Is there a gap in a qubit chain with the moves 0011 ↔ 0101 and 0110 ↔ 1001?

Each site of an infinite chain has the states |0⟩, |1⟩, and H = Σhᵢ, where hᵢ acts on 4 consecutive sites as P₁ + P₂ + (1/2)P₃, with orthogonal projectors on
P₁: 2|0011⟩ − |0101⟩
P₂: 3|0110⟩ + 2|1001⟩
P₃: |0001⟩
Bound Δ, the infimum of the positive spectrum over all finite defects and domain walls between zero-energy states.

All bounds are rounded outwards (lower ones down, upper ones up).

The moves conserve the count N(1). Up to period 3, the repeating patterns on which no term acts are 0 and 1.

Upper bounds. H maps a finite defect in such patterns only to other shapes and positions of it, and any positive level among these is at least Δ. A search of hundreds of defects for low levels gave these examples:
- …000 111… and …000 10 111… form a closed class, which stays in place. On it 10H = [[13,−4], [−4,7]]. Here the lowest level is 1/2.
- …111 0011 000…, …111 0101 000…, …111 01101 000… and …111 01001 000… form a closed class, which stays in place. On it 65H = [[117,−26,30,30], [−26,13,0,0], [30,0,45,0], [30,0,0,20]]. Here there is 1 zero mode, and the next level is at most 0.2545, a root of 845x³ − 2535x² + 1679x − 277.
- …111 000111 000… belongs to a closed class of 22 shapes, which stays in place. Here the lowest level is at most 0.01540.
- …111 01101101101 000… reaches 138 shapes. Keeping 3, 10, 40, 138 of them, always adding the narrowest neighbour (widths up to 11, 11, 11, 13), and minimizing ⟨H²⟩/⟨H⟩, which ignores zero modes, gives Δ ≤ 1.46, 0.216, 0.210, 0.0140.

On 5 sites, h₁+h₂ splits the strings on which it acts into connected classes:
00001 (and 2 more with this spectrum): 1/2
00011 00101: [[13,−4], [−4,2]]/10, characteristic polynomial 10x² − 15x + 1, eigenvalues (15 − √185)/20, (15 + √185)/20
00110 01001 01010: [[97,30,−26], [30,20,0], [−26,0,13]]/65, characteristic polynomial x(65x² − 130x + 29), eigenvalues 0, (65 − 6√65)/65, (65 + 6√65)/65
00111 01011 (and 2 more with this spectrum): [[4,−2], [−2,1]]/5, eigenvalues 0, 1
01101 10011 10101: [[45,30,0], [30,72,−26], [0,−26,13]]/65, characteristic polynomial x(65x² − 130x + 49), eigenvalues 0, (65 − 4√65)/65, (65 + 4√65)/65

On 7 sites, h₁+h₂+h₃+h₄ has these lowest classes:
0001100 0010010 0010100: [[259,60,−52], [60,40,0], [−52,0,26]]/130, characteristic polynomial 130x³ − 325x² + 91x − 4, eigenvalues 0.0542, 0.260, 2.19
the 9 strings connected to 0001110: eigenvalues 0.0871, 0.218, 0.366, 0.584, …
0001111 0010111: [[13,−4], [−4,2]]/10, characteristic polynomial 10x² − 15x + 1, eigenvalues (15 − √185)/20, (15 + √185)/20
0011011 0100111 0101011: [[97,30,−26], [30,72,−26], [−26,−26,26]]/65, characteristic polynomial 325x³ − 975x² + 702x − 100, eigenvalues 0.189, 0.817, 1.99
0011100 0101100 0110001 0110010 1000110 1001001 1001010: [[104,−52,0,0,0,0,0], [−52,116,0,60,0,0,0], [0,0,155,0,0,60,0], [0,60,0,130,0,0,60], [0,0,0,0,259,60,−52], [0,0,60,0,60,80,0], [0,0,0,60,−52,0,66]]/130, eigenvalues 0.0469, 0.266, 0.449, 1.01, …
the 9 strings connected to 0011101: eigenvalues 0.142, 0.194, 0.414, 0.573, …
0110110 0111001 1001110 1010110 1011001 1100011 1100101: [[180,60,60,0,0,0,0], [60,40,0,0,0,0,0], [60,0,144,−52,0,0,0], [0,0,−52,116,60,0,0], [0,0,0,60,130,0,60], [0,0,0,0,0,169,−52], [0,0,0,0,60,−52,66]]/130, eigenvalues 0.0375, 0.110, 0.476, 0.979, …

Lower bounds. Let εₘ be the least nonzero level of m consecutive terms with open ends. Terms more than 3 apart commute, so their products are ≥ 0, and ‖h‖ ≤ 1. Squaring the block and adding its translates, as Knabe did, then gives Δ ≥ (mεₘ − 3²)/(m − 3), which no length below makes positive. A semidefinite program also looks for a γ for which H² − γH splits into positive m-term pieces and positive distant products, so Δ ≥ γ.
m | largest matrix | εₘ ≥ | in the class of | unknowns in the program | γ | seconds
4 | 9 | 0.0375 | 0110110 | 59 | fails (≈ −0.57) | 0.07
5 | 14 | 0.0211 | 01101101 | 226 | fails (≈ −0.57) | 0.1
6 | 24 | 0.0153 | 011011010 | 695 | fails (≈ −0.55) | 0.5
7 | 42 | 0.0153 | 1011011010 | 2313 | fails (≈ −0.022) | 5
8 | 76 | 0.0137 | 00111011010 | 7561 | fails (≈ −0.012) | 102
9 | 146 | 0.0137 | 001110110100 | – | not run | 0.5

So Δ ≤ 0.0140, and none of these lower bounds is positive.